Local energies of the antiferromagnetic Ising chain in a tilted field

Each site n ∈ ℤ has a spin ½, with Pauli matrices Xₙ, Yₙ, Zₙ, and

H = Σₙ [ZₙZₙ₊₁ − Xₙ − 0.5 Zₙ].

Bound the ground-state energy per site, e, by Barta's inequality with Jastrow functions.

Bounds are rounded outwards (lower ones down, upper ones and ⟨H⟩ up), but a fraction's decimal after ≈ is rounded to the nearest. Gaps come from the printed bounds.

No off-diagonal element in the z basis is positive. The ground state is then nonnegative, so for any ψ > 0, e is an average of the local energy Hψ/ψ per site over configurations, and at least its minimum.

For ψ = 1 the local energy is −0.5 on the repeated pattern ↑, 0.5 on ↓, −2 on ↑↓, −1.5 on ↑↑↓ and −1.25 on ↑↑↑↓, and a search of all patterns finds nothing lower than −2.

For ψ = Πₙ u^((1/2) Zₙ) v^((1/2) ZₙZₙ₊₁), lowering Zₙ multiplies ψ by u⁻¹ v^(−Zₙ₋₁ − Zₙ₊₁) (with the values before the move).

pattern | local energy | at u = 5/4, v = 2/3
↑ | 0.5 − u⁻¹v⁻² | −1.3000
↓ | 1.5 − uv⁻² | −1.3125
↑↓ | −1 − 0.5(u⁻¹v² + uv²) | −1.4556
↑↑↓ | −0.5 − (2/3)u⁻¹ − (1/3)uv² | −1.2185

Each piece of the local energy depends on at most three consecutive spins, so a configuration is a path through overlapping words, and the lowest is a cycle. The table shows a few, including the lowest from a search of them all, the pattern ↑↓, so e ≥ −131/90 ≈ −1.4556. In units of 1/720, the pieces that depend on a word's last spin and on none later add up to −936 on ↑↑↑, −936 on ↑↑↓, −1480 on ↑↓↑, 180 on ↑↓↓, −216 on ↓↑↑, −616 on ↓↑↓, −1980 on ↓↓↑, −945 on ↓↓↓. With V equal to −320 on ↑↑, −432 on ↑↓, 0 on ↓↑, −932 on ↓↓, adding V(word without its first spin) − V(word without its last) brings each to −1048 or more.

For ψ = Πₙ u^((1/2) Zₙ) v^((1/2) ZₙZₙ₊₁) w^((1/2) ZₙZₙ₊₂), lowering Zₙ multiplies ψ by u⁻¹ v^(−Zₙ₋₁ − Zₙ₊₁) w^(−Zₙ₋₂ − Zₙ₊₂).

pattern | local energy | at u = 17/14, v = 15/23, w = 19/17
↑ | 0.5 − u⁻¹v⁻²w⁻² | −1.0500
↓ | 1.5 − uv⁻²w⁻² | −0.7855
↑↓ | −1 − 0.5(u⁻¹v²w⁻² + uv²w⁻²) | −1.34694
↑↑↓ | −0.5 − (2/3)u⁻¹ − (1/3)uv²w² | −1.2641
↑↑↑↓ | −0.25 − 0.25(u⁻¹v⁻²w² + uv²w²) − 0.5u⁻¹w⁻² | −1.3456
↑↑↑↓↓↓ | 1/3 − (1/6)(u⁻¹v⁻²w² + uv⁻²w²) − (1/3)(u⁻¹ + u) | −1.3434

With words of five spins, the search finds no cycle below the pattern ↑↓, so e ≥ −1.3470.

A matrix-product state of bond dimension 32 gives e ≤ −1.292. Each row below optimizes one factor for every product of z components of its type. The factors printed above were simplified, so a row of the same type can do better. A gap is the distance to −1.292 as a fraction of |e| ≈ 1.292.

products | factors | e ≥ | gap | some lowest patterns | ⟨H⟩ in ψ | time
one site | 1 | −2 | 55% | ↑↓ | −0.99999 | 0.01 s
pairs, distance ≤ 1 | 2 | −1.430 | 11% | ↑, ↓, ↑↓ | −1.267 | 0.01 s
pairs, distance ≤ 2 | 3 | −1.347 | 4.3% | ↑↓, ↑↑↑↓, ↑↑↑↓↓↓ | −1.2836 | 0.02 s
pairs, distance ≤ 3 | 4 | −1.333 | 3.2% | ↑↓, ↑↑↑↓, ↑↑↓↓ | −1.2855 | 0.02 s
pairs, distance ≤ 4 | 5 | −1.326 | 2.6% | ↑↓, ↑↑↓, ↑↑↑↓ | −1.2864 | 0.01 s
pairs, distance ≤ 5 | 6 | −1.325 | 2.6% | ↑↓, ↑↑↓, ↑↑↑↓↑↓ | −1.2852 | 0.04 s
pairs, distance ≤ 6 | 7 | −1.324 | 2.5% | ↑↓, ↑↑↓, ↑↑↑↓ | not computed | 0.08 s
degree ≤ 4, distance ≤ 4 | 15 | −1.311 | 1.5% | ↑, ↑↓, ↑↑↓ | −1.2902 | 0.06 s
degree ≤ 4, distance ≤ 5 | 26 | −1.307 | 1.2% | ↑↓, ↑↑↓, ↑↓↓ | −1.2910 | 0.6 s

So local energies and that state give −1.307 ≤ e ≤ −1.292. The lower bound comes from the optimized factors of the row “degree ≤ 4, distance ≤ 5”, by a separate certificate that is not printed. For comparison, locally translation-invariant density matrices on six spins give e ≥ −1.306 (0.2 s). Altogether, with those density matrices, −1.306 ≤ e ≤ −1.292.